A particle in a floor plan of eight rectangles

· · A B
· C D ·
E F G ·
H · · ·

The columns are 1, 3, 4 and 2 wide, and the rows, from the top, 2, 4, 1 and 4 high. Bound the lowest eigenvalue λ of the continuum −∇² in the lettered region, with ψ = 0 on its walls. Is the five-point finite-difference eigenvalue a bound here?

Bounds are rounded outwards (lower ones down, upper ones up). Gaps and percentages come from the printed bounds.

Enlarging the region lowers λ, so the enclosing 10×11 box gives λ ≥ π²(1/100 + 1/121) ≥ 0.1802. Rounding it into a disc of the same area 52 also lowers it (Faber–Krahn), so λ ≥ 2.4048²π/52 ≥ 0.3493. Along a wall-to-wall chord of length ℓ, the kinetic energy is at least π²/ℓ² per unit probability. Summed over the axis-parallel chords through a point, 1/ℓ² is 1/64 + 1/49 = 113/3136 in G; 1/49 + 1/49 = 2/49 in D; 1/49 + 1/36 = 85/1764 in A; 1/64 + 1/25 = 89/1600 in E and F; 1/49 + 1/25 = 74/1225 in C; 1/36 + 1/4 = 5/18 in B; and no less in H. So λ ≥ 113π²/3136 ≥ 0.3556.

The inscribed 7×5 rectangle CDFG gives λ ≤ 74π²/1225 ≤ 0.5963. A better trial state mixes the normalized ground states of two rectangles, each extended by zero: u₁ on CDFG (7×5, level 0.5963) and u₂ on ADG (4×7, level 0.8183). Where they overlap, (∫uᵢuⱼ, ∫∇uᵢ·∇uⱼ) is (0.598, 0.242) for u₁u₂. These are rounded to the safe side, and ψ = 5u₁ + 2u₂ has ∫ψ² ≥ 40.96 and ∫|∇ψ|² ≤ 23.0207, so λ ≤ 0.5621.

Hersch's method gives each shared edge its own number p, and adds p∫ψ² over that edge to the energy on one side and −p∫ψ² on the other, which changes nothing in total. Each rectangle then separates into intervals with these Robin coefficients at their ends (∞ at walls), and λ is at least the lowest rectangle's level. The table gives each interval's two coefficients and its ground state, with rounded constants and coordinates measured within the rectangle, and adds up the exact levels, each rounded down.

rectangle | x ends: ground state | y ends: ground state | level ≥
A | (∞, 1.42): sin(0.675x) | (−0.48, ∞): sin(0.173(2−y)) | 0.454 + 0.029 = 0.483
B | (−1.42, ∞): sinh(1.41(2−x)) | (∞, ∞): sin(πy/2) | −1.988 + 2.467 = 0.479
C | (∞, −0.25): sin(0.282x) | (0.89, ∞): sin(0.631(4−y)) | 0.079 + 0.398 = 0.477
D | (0.25, ∞): sin(0.507(4−x)) | (0.89, 0.48): sin(0.470y + 0.49) | 0.257 + 0.221 = 0.478
E | (∞, −2.4): sinh(2.36x) | (3.06, ∞): sin(2.46(1−y)) | −5.558 + 6.069 = 0.511
F | (2.4, −0.06): sin(0.419x + 0.17) | (∞, −0.89): sin(0.568y) | 0.175 + 0.322 = 0.497
G | (0.06, ∞): sin(0.428(4−x)) | (∞, −0.89): sin(0.568y) | 0.182 + 0.322 = 0.504
H | (∞, ∞): sin(πx) | (∞, −3.06): sinh(3.06y) | 9.869 − 9.364 = 0.505

Hence λ ≥ 0.477, set by C. Subdividing tightens this. Each row below uses the optimal p on its grid for the lower bound, and Rayleigh–Ritz with piecewise biquadratic functions for the upper one. Graded parts grow as 1:3:5:… from both ends.

parts per side | numbers p | functions | lower | upper | gap/upper | time
1 | 8 | 17 | 0.479 | 0.524 | 8.6% | 7 ms
2 equal | 48 | 97 | 0.494 | 0.518 | 4.6% | 20 ms
4 equal | 224 | 449 | 0.503 | 0.515 | 2.3% | 40 ms
8 equal | 960 | 1921 | 0.5090 | 0.5141 | 0.99% | 0.1 s
8 graded | 960 | 1921 | 0.5112 | 0.5136 | 0.47% | 0.2 s
16 graded | 3968 | 7937 | 0.51279 | 0.51349 | 0.14% | 0.4 s

The certificate's 0.477 closes 77% of the gap between the chords' 0.3556 and the upper bound 0.51349.

On a box, the five-point Laplacian always underestimates λ. On this region it gives, in floating point:

spacing | inner points | eigenvalue | verdict
1/2 | 167 | 0.51666 | too high
1/3 | 406 | 0.51580 | too high
1/4 | 749 | 0.51523 | too high
1/6 | 1747 | 0.51461 | too high
1/8 | 3161 | 0.51429 | too high
1/12 | 7237 | 0.51397 | too high
1/16 | 12977 | 0.51382 | too high

So it is not a lower bound here.